Four electrons in a tilted box with a barrier, in one dimension

Four electrons (ħ = m = 1) move in the continuum between hard walls at x = ±4, in the potential v(x) = 0.2x + 0.5χ[−0.5, 0.5], where χ is 1 on its interval and 0 elsewhere. They have the softened Coulomb repulsion w(r) = 0.5/√(r² + 0.0625). E is the lowest singlet, and E′ the lowest triplet.

Bounds, including those on w, one-electron levels and Onsager's cost, are rounded outwards (lower ones down, upper ones up). Gaps come from the printed numbers.

The lowest one-electron levels are:
orbital | free wavenumber | energy to first order in v | certified at least
1 | (1/8)π | 0.077 + 0.123 | −0.141
2 | (1/4)π | 0.308 + 0.006 | 0.451
3 | (3/8)π | 0.694 + 0.112 | 0.764
4 | (1/2)π | 1.234 + 0.023 | 1.354
5 | (5/8)π | 1.928 + 0.092 | 2.017
Dropping w gives E ≥ −2 × 0.141 + 2 × 0.451 = 0.620, and w ≥ w(8) ≥ 0.062 for each of six pairs raises that to 0.992.

Onsager: w is positive definite, so the four electrons with countercharges 0.7, 0.8, 0.6 and 0.6 at −3, −1.75, 0.25 and 2 have energy ≥ 0, self-terms included. In place of their repulsion, v gains 0.7w(|x + 3|) + 0.8w(|x + 1.75|) + 0.6w(|x − 0.25|) + 0.6w(|x − 2|), at a cost of ½(4 + 0.7² + 0.8² + 0.6² + 0.6²)w(0) + 0.56w(1.25) + 0.36w(1.75) + 0.48w(2) + 0.42w(3.25) + 0.48w(3.75) + 0.42w(5) ≤ 6.461. The new levels give E ≥ 2 × 1.291 + 2 × 1.599 − 6.461 = −0.681, worse than dropping w.

A preliminary trial state gives E ≤ 2.81. Bazley's inequality w ≥ P[P(w + c)⁻¹P]⁻¹P − c holds for any projection P and shift c > 0. If P keeps the orbital products with energy under the cutoff 2.81 + 6c, all others stay at or above 2.81, and a finite matrix gives the bound. Projected singly, the pairs in the orbitals (1,1,2,2), even or odd under exchange, would trade means for harmonic means:
pair | number | ⟨w⟩ | 1/⟨1/(w + 0.02)⟩ − 0.02
(1,1) even | 1 | 0.796 | 0.513
(1,2) odd | 3 | 0.361 − 0.126 ≈ 0.235 | 0.187
(1,2) even | 1 | 0.361 + 0.126 ≈ 0.487 | 0.241
(2,2) even | 1 | 0.540 | 0.274
First order is about 0.620 + 0.796 + 3 × 0.235 + 0.487 + 0.540 ≈ 3.148. The cutoff 2.93 keeps 16 singlets and gives 2.552. The best trial state's main configurations in the first eight orbitals have these uncertified weights.
orbitals | energy | in that matrix's lowest state | in the best trial state
(1,1,2,2) | −2 × 0.141 + 2 × 0.451 = 0.620 | 0.7171 | 0.6673
(1,1,2,3) | −2 × 0.141 + 0.451 + 0.764 = 0.933 | 0.2256 | 0.2358
(1,1,2,4) | −2 × 0.141 + 0.451 + 1.354 = 1.523 | 0.0354 | 0.0389
(2,2,3,3) | 2 × 0.451 + 2 × 0.764 = 2.430 | 0.0062 | 0.0117
(1,1,4,4) | −2 × 0.141 + 2 × 1.354 = 2.426 | 0.0040 | 0.0094
(1,1,2,5) | −2 × 0.141 + 0.451 + 2.017 = 2.186 | 0.0020 | 0.0042
(1,2,3,5) | −0.141 + 0.451 + 0.764 + 2.017 = 3.091 | left out | 0.0029
all others | – | 0.0097 | 0.0298

Rayleigh–Ritz gives upper bounds, and gaps are relative to w's effect, 2.17.
c | cutoff | states | lower | upper | gap | time
0.02 | 2.93 | 16 | 2.55 | 2.87 | 15% | 30 ms
0.3 | 4.61 | 52 | 2.68 | 2.82 | 6.5% | 40 ms
0.7 | 7.01 | 133 | 2.742 | 2.800 | 2.7% | 50 ms
1.5 | 11.81 | 424 | 2.773 | 2.794 | 0.97% | 0.12 s
3 | 20.81 | 1457 | 2.7857 | 2.7915 | 0.27% | 1.2 s
So 2.7857 ≤ E ≤ 2.7915. The trial state has ⟨Σw⟩ ≈ 1.93 and largest natural occupations 1.956, 1.889, 0.108, 0.033.

The same method encloses the other states.
state | bound without w | main orbitals and weight | lower | upper | minus E
lowest triplet | 0.933 | (1,1,2,3), 80% | 2.986 | 2.999 | [0.1945, 0.2133]
lowest quintet | 2.428 | (1,2,3,4), 97% | 3.83688 | 3.83719 | [1.04538, 1.05149]
The ratio of the quintet's excitation energy to the triplet's lies in [4.90, 5.41].

Other repulsions give:
w | E | E′ − E
0.05/√(r² + 0.0625) | [0.86847, 0.86888] | [0.28920, 0.28996]
0.125/√(r² + 0.0625) | [1.2201, 1.2221] | [0.2628, 0.2666]
0.25/√(r² + 0.0625) | [1.7706, 1.7764] | [0.2293, 0.2442]
0.75/√(r² + 0.0625) | [3.690, 3.715] | [0.156, 0.205]